Spectral gap of a quantum graph with 14 vertices and 20 wires

The wires are AB, AC, AJ, BE, BG, FG, FH, FI, GI, HM, IJ, JL, KN of length 1; CD, CL, DE, DJ, EF, HK, KL of length 2. The Hamiltonian is −d²/dx², with ψ continuous and outgoing slopes that add up to zero at each vertex, so λ₁ = 0. Bound the gap λ₂. Does an extra wire raise it or lower it?

Bounds are rounded outwards (lower ones down, upper ones up). Percentages and ratios come from the printed bounds.

Cutting HM or KN disconnects the graph, so rearrangement compares it only with an interval of the same length 27 (Nicaise): λ₂ ≥ π²/729 ≥ 0.0135.

From above, take ψ linear on each wire, with A = −3, B = −3, C = −3, D = −5, E = −3, F = 1, G = −1, H = 6, I = −1, J = −2, K = 9, L = 1, M = 7, N = 10.

wire | ℓ | ∫ψ′² | ∫ψ | ∫ψ²
AB | 1 | 0 | −3 | 9
AC | 1 | 0 | −3 | 9
AJ | 1 | 1 | −5/2 | 19/3
BE | 1 | 0 | −3 | 9
BG | 1 | 4 | −2 | 13/3
CD | 2 | 2 | −8 | 98/3
CL | 2 | 8 | −2 | 14/3
DE | 2 | 2 | −8 | 98/3
DJ | 2 | 9/2 | −7 | 26
EF | 2 | 8 | −2 | 14/3
FG | 1 | 4 | 0 | 1/3
FH | 1 | 25 | 7/2 | 43/3
FI | 1 | 4 | 0 | 1/3
GI | 1 | 0 | −1 | 1
HK | 2 | 9/2 | 15 | 114
HM | 1 | 1 | 13/2 | 127/3
IJ | 1 | 1 | −3/2 | 7/3
JL | 1 | 9 | −1/2 | 1
KL | 2 | 32 | 10 | 182/3
KN | 1 | 1 | 19/2 | 271/3
all | 27 | 111 | 1 | 465

With its mean removed, λ₂ ≤ 111/(465 − 1²/27) = 2997/12554 ≤ 0.2388.

On all such functions, ∫ψ′² − 0.21∫ψ² has the diagonal (2.79, 2.79, 1.65, 1.08, 1.65, 3.15, 2.79, 2.22, 2.79, 3.15, 1.65, 1.65, 0.93, 0.93) and the off-diagonals −1.035 for ℓ = 1 and −0.57 for ℓ = 2. Of its pivots 2.79, 2.41, 1.20, 0.810, 0.664, 2.66, 1.06, 1.50, −1.19, 13.8, 1.49, 1.71, 0.316, 0.102, one is negative, so these functions' gap exceeds 0.21. The rest of a general ψ vanishes at the vertices, adds its energy without a cross term, and costs at least π²/4. By Cauchy–Schwarz, 1/λ₂ ≤ 1/0.21 + 4/π², so λ₂ ≥ 0.1935. Dividing the wires into equal elements, the same two arguments give:

length | nodes | lower | upper | width/upper | time
1 | 21 | 0.2232 | 0.2285 | 2.3% | 2 ms
1/2 | 48 | 0.2239 | 0.2253 | 0.62% | 3 ms
1/4 | 102 | 0.22413 | 0.22445 | 0.14% | 7 ms
1/8 | 210 | 0.224173 | 0.224253 | 0.036% | 30 ms

On a wire of length ℓ, a solution of energy k² is fixed by its end values, which allows an exact count. The number of levels below k² is Σ⌊kℓ/π⌋ plus the number of negative Gaussian pivots of the vertex matrix with diagonal Σ cot kℓ and off-diagonals −1/sin kℓ.

Here every kℓ is below π, so only the pivots count.

k | pivots, A to N | count
0.47348 | 5.86, 5.03, 2.44, 1.54, 1.08, 5.17, 1.15, 1.74, −25.9, 16.7, 3.03, 3.15, 0.565, 4.1×10⁻⁵ | 1
0.47349 | 5.86, 5.03, 2.44, 1.54, 1.08, 5.17, 1.15, 1.74, −26.0, 16.7, 3.02, 3.15, 0.565, −5.9×10⁻⁵ | 2

The count alone gives 0.2241833 ≤ λ₂ ≤ 0.2241928, and its lower bound is 17 times the first one.

An extra wire adds both a connection and some length. The same count is repeated for four of the 91 pairs of vertices, starting where the trial ψ differs most.

added | ℓ | trial ψ at its vertices | new λ₂ ≥ | new λ₂ ≤ | change of midpoint
DN | 1 | −5, 10 | 0.33205 | 0.33206 | +48%
DN | 3 | −5, 10 | 0.28479 | 0.28481 | +27%
DN | 8 | −5, 10 | 0.11571 | 0.11572 | −48%
FN | 1 | 1, 10 | 0.24780 | 0.24781 | +11%
FN | 3 | 1, 10 | 0.21000 | 0.21001 | −6.3%
FN | 8 | 1, 10 | 0.10757 | 0.10758 | −52%
HN | 1 | 6, 10 | 0.20705 | 0.20706 | −7.6%
HN | 3 | 6, 10 | 0.16245 | 0.16246 | −28%
HN | 8 | 6, 10 | 0.086554 | 0.086555 | −61%
EJ | 1 | −3, −2 | 0.22285 | 0.22286 | −0.59%
EJ | 3 | −3, −2 | 0.21549 | 0.21550 | −3.9%
EJ | 8 | −3, −2 | 0.14552 | 0.14553 | −35%

Among these, the largest rise is 48%, for DN of length 1, and the largest fall is 61%, for HN of length 8.